Ground-state energy of a 1:1:1 mixture of point ions with Z = 2, 3 and 6 in 2 dimensions

Classical point ions of the species P, Q and R, with charges Z = 2, 3 and 6, fill a plane in the proportions 1:1:1. The pair energy is Z_i Z_j/r. A rigid background of charge density −1 neutralizes them, so a formula unit takes the area 11. Bound E₀, the infimum of the energy per formula unit PQR over all periodic arrangements, with any cell.

Bounds are rounded outwards (lower ones down, upper ones up). Gaps and other differences come from the printed bounds.

Write 1/r = ∫ exp(−τr²) dτ/√(πτ). Each Gaussian is nonnegative and so is its transform, so it contributes at least the larger of 0 and ½[11π/τ − 49], from the mean density and ΣZ² = 49, before the background removes the first term. They cross at τ = (11/49)π. Integrating gives Onsager's smearing bound, E₀ ≥ −2 × 49 × √(11/49) ≥ −46.44.

Neutral crystals can coexist as thick slabs, and their energies add. The table gives Ewald energies per particle. It has the pure crystals and the best compounds tried (overall or for this composition), whose free parameters are tuned within a range.
formula | structure type | if unmixed | change | value, at most
P | triangular | – | – | −5.54517
Q | triangular | – | – | −10.18713
R | triangular | – | – | −28.81357
PR | checkerboard | −17.17937 | −0.037 | −17.21660
PQR | three-sublattice | −14.84862 | 0.00096 | −14.84766
PR₂ | double rows (b/a = 3.83) | −21.05744 | −0.023 | −21.08005
P₂R | double rows (b/a = 2.7) | −13.30130 | −0.054 | −13.35522
P₂R | centred honeycomb | −13.30130 | −0.028 | −13.32881
Q₂R | centred honeycomb | −16.39594 | −0.0058 | −16.40172
P₄R | squares in squares | −10.19885 | −0.043 | −10.24140
Q₄R | squares in squares | −13.91242 | −0.0033 | −13.91571
The lowest combination with the right composition is (1/2) Q₂R + (1/2) P₂R, with E ≤ −44.6354. Here Q₂R is p6mm with a = 3.722, R at (0, 0), Q at (1/3, 2/3). Here P₂R is c2mm with a = 2.720 and b/a = 2.703, P at (0, 0.295), R at (0, 0).

More generally, replace each pair energy by a smooth h_ij(r) that is no larger. If the matrix of Fourier transforms ĥ_ij(k) is positive semidefinite, the sum of h over all pairs and self-pairs is a sum of squares over k, so keeping k = 0 alone gives E₀ ≥ [Σ n_i n_j ∫(h_ij − v_ij)/11 − Σ n_i h_ii(0)]/2, where n = 1, 1, 1 and v_ij is the true pair energy. A semidefinite program takes h_ij as a Gaussian-smoothed pair energy plus a polynomial in r² times a Gaussian, and interval arithmetic verifies it. Its dual is the relaxed optimum, a set of neighbour shells (uncertified, and counted only above 0.02 neighbours) that no crystal need have. The table has the nearest shell of the pairs with R. Gaps are relative to the size of the upper bound.
method | R around P | R around Q | R around R | lower bound | gap | seconds (per Gaussian width)
Gaussians | – | – | – | −46.44 | 4.0% | –
degree 3 | 3.24 at 2.12 | 3.87 at 2.29 | 1.13 at 2.68 | −44.783 | 0.33% | 0.4
degree 7 | 3.15 at 2.07 | 3.25 at 2.24 | 1.09 at 2.62 | −44.7025 | 0.15% | 0.6
degree 15 | 3.19 at 2.07 | 3.2 at 2.24 | 1.02 at 2.62 | −44.6963 | 0.14% | 1.3
degree 25 | 3.17 at 2.07 | 3.23 at 2.24 | 1 at 2.62 | −44.6962 | 0.14% | 2.8
So −44.6962 ≤ E₀ ≤ −44.6354. For comparison, Q₂R has 3 Q around Q at 2.15, 3 R around Q at 2.15 and 6 R around R at 3.72; P₂R has 2 P around P at 1.51, 2 R around P at 2.03 and 2 R around R at 2.72.

Do the species mix? For one species with Z = 1 at density 1, the same method proves an energy ε of at least −1.9605158 per particle. By scaling, a fully separated state, whatever its crystals, has E ≥ Σ n Z^(3/2) ε ≥ −44.5459, and the pure crystals above give E ≤ −44.5458. The combination above is lower, so mixing saves between 0.0895 and 0.1504 per formula unit.